Pairing of 12 active spin-½ fermions in momentum shells of a periodic cube: quasi-spin bounds

The model keeps four levels at ε = 0, 1, 2, 3 (in model units), with room for Ω = 1, 6, 12, 8 time-reversed pairs. All 12 spin-½ fermions are paired (seniority 0). With p_j pairs in level j, and S₊ = Σ S_j₊ creating a pair in any state,
H = 2 p₂ + 4 p₃ + 6 p₄ − G S₊S₋, G = 0.6.
Bound the lowest energy E in this sector.

Bounds are rounded outwards (lower ones down, upper ones up), and the terms that go into them to the safe side. Gaps come from the printed numbers, unless stated otherwise.

The levels are quasi-spins 1/2, 3, 6, 4, with S_j₊S_j₋ = p_j(Ω_j − p_j + 1). The Fermi sea p = (1, 5, 0, 0) gives E ≤ 10 − 0.6·(1·1 + 5·2) = 3.4. The total quasi-spin is ≤ 27/2, so its Casimir gives S₊S₋ ≤ 6·22 = 132 and E ≥ 10 − 0.6·132 = −69.2. The state φ that attains 132 fills each level to 2/9, and has energy (2/9)·108 − 79.2 ≤ −55.2.

Cauchy–Schwarz. With weights w = 0.08, 0.25, 0.41, 0.26 of sum 1, S₊S₋ ≤ Σ S_j₊S_j₋/w_j, so H ≥ Σ f_j(p_j) with convex f_j:
f₁ = −(0.6/0.08) p(2 − p), increments −7.5
f₂ = 2 p − (0.6/0.25) p(7 − p), increments −12.4, −7.6, −2.8, 2.0, 6.8, 11.6
f₃ = 4 p − (0.6/0.41) p(13 − p), increments −13.6, −10.6, −7.7, −4.8, …, 18.6
f₄ = 6 p − (0.6/0.26) p(9 − p), increments −12.5, −7.8, −3.2, 1.4, 6.0, 10.6, 15.2, 19.8
The 6 smallest increments end at −7.7 (next: −7.6) and give p = (0, 1, 3, 2), so E ≥ 0 − 12.4 − 31.91 − 20.31 ≥ −64.7.

Schur complement. The state φ draws 6 of 27 places without replacement, so its energy variance is (6·21/26)·[504/27 − (108/27)²] ≤ 12.93. Orthogonal to φ the quasi-spin is ≤ 25/2, so S₊S₋ ≤ 5·21 and H ≥ 10 − 0.6·105 = −53. The lower root of (−55.2 − E)(−53 − E) = 12.93 gives E ≥ −57.87.

Two-level pieces. Write H as a sum of three pieces, each with one step of the spectrum and a share of G, so that E is at least the sum of their minima. With q pairs above level k, a piece is tridiagonal in q, for two quasi-spins that Perron–Frobenius makes maximal.
k | piece | quasi-spins | q | lowest ≥
1 | 2 q − 0.126 S₊S₋ | 1/2, 13 | 5 to 6 | −5.347
2 | 2 q − 0.252 S₊S₋ | 7/2, 10 | 0 to 6 | −24.968
3 | 2 q − 0.222 S₊S₋ | 19/2, 4 | 0 to 6 | −26.366
Piece 1 has diagonal (−3.986, −3.876) and off-diagonal −0.126·(√126). Shifted by 5.347, its pivots are 1.36, 0.0012 > 0.
Piece 2 has diagonal (−3.024, −6.82, −9.608, −11.388, −12.16, −11.924, −10.68) and off-diagonal −0.252·(√240, √570, √864, √1020, √960, √630). Shifted by 24.968, its pivots are 21.9, 17.5, 13.3, 9.45, 5.95, 2.80, 0.023 > 0.
Piece 3 has diagonal (−18.648, −16.426, −13.316, −9.318, −4.432, 1.342, 8.004) and off-diagonal −0.222·(√672, √1050, √1152, √1020, √720, √342). Shifted by 26.366, its pivots are 7.72, 5.65, 3.89, 2.45, 1.41, 2.63, 28 > 0.
Summing all three, E ≥ −56.69.

Barta. No off-diagonal element of H is positive, so E is at least the least local energy Hψ/ψ of any ψ > 0. With the amplitude Π x_j^p_j on each placement of the 6 pairs, Hψ/ψ = Σ 2ε_j p_j − G[6 + (Σ p_j/x_j)(Σ (Ω_j − p_j) x_j)]. For x = 1, 0.8773, 0.7684, 0.6847, the five lowest of the 49 fillings p and the highest are
(0, 0, 0, 6): 36 − 0.6·(6 + 8.76297·16.854) ≥ −56.215
(0, 0, 6, 0): 24 − 0.6·(6 + 7.8085·16.3518) ≥ −56.210
(1, 0, 5, 0): 20 − 0.6·(6 + 7.50703·16.1202) ≥ −56.209
(1, 5, 0, 0): 10 − 0.6·(6 + 6.69931·15.5757) ≥ −56.208
(0, 0, 1, 5): 34 − 0.6·(6 + 8.60388·16.7703) ≥ −56.174
(0, 3, 0, 3): 24 − 0.6·(6 + 7.8011·16.2762) ≥ −55.784
So E ≥ −56.215.

The projected BCS state (S₁₊ + 0.87 S₂₊ + 0.77 S₃₊ + 0.68 S₄₊)⁶|0⟩/6! has a squared norm of about 14244, the t⁶ coefficient of (1 + t) (1 + 0.7569 t)⁶ (1 + 0.5929 t)¹² (1 + 0.4624 t)⁸. It has ⟨p⟩ ≈ 0.327, 1.60, 2.64, 1.43 and, from unrounded values, Σ 2ε_j⟨p_j⟩ ≤ 22.3536 and ⟨S₊S₋⟩ ≥ 130.6153, so E ≤ 22.3536 − 0.6·130.6153 ≤ −56.015. Barta's least and greatest local energies Hψ/ψ for a converged ψ > 0 (49 components, 10 ms) give −56.017 ≤ E ≤ −56.016, with ⟨p⟩ ≈ 0.328, 1.61, 2.63, 1.44. That upper bound is a gain of 59.416 on the sea, of which this projected state misses 0.0017%.

The column G = 0.6 gives the gap from each lower bound above to −56.016, as a share of that gain. The other two use their own gains, and retuned, unrounded bounds.
method | G = 0.15 | G = 0.6 | G = 2.4 | time
Casimir | 142% | 22% | 5.0% | <1 ms
Cauchy–Schwarz | 44% | 15% | 10% | 70 ms
Schur | 104% | 3.1% | 0.019% | <1 ms
two-level pieces | 23% | 1.1% | 0.057% | 20 ms
Barta | 9.5% | 0.33% | 0.017% | 50 ms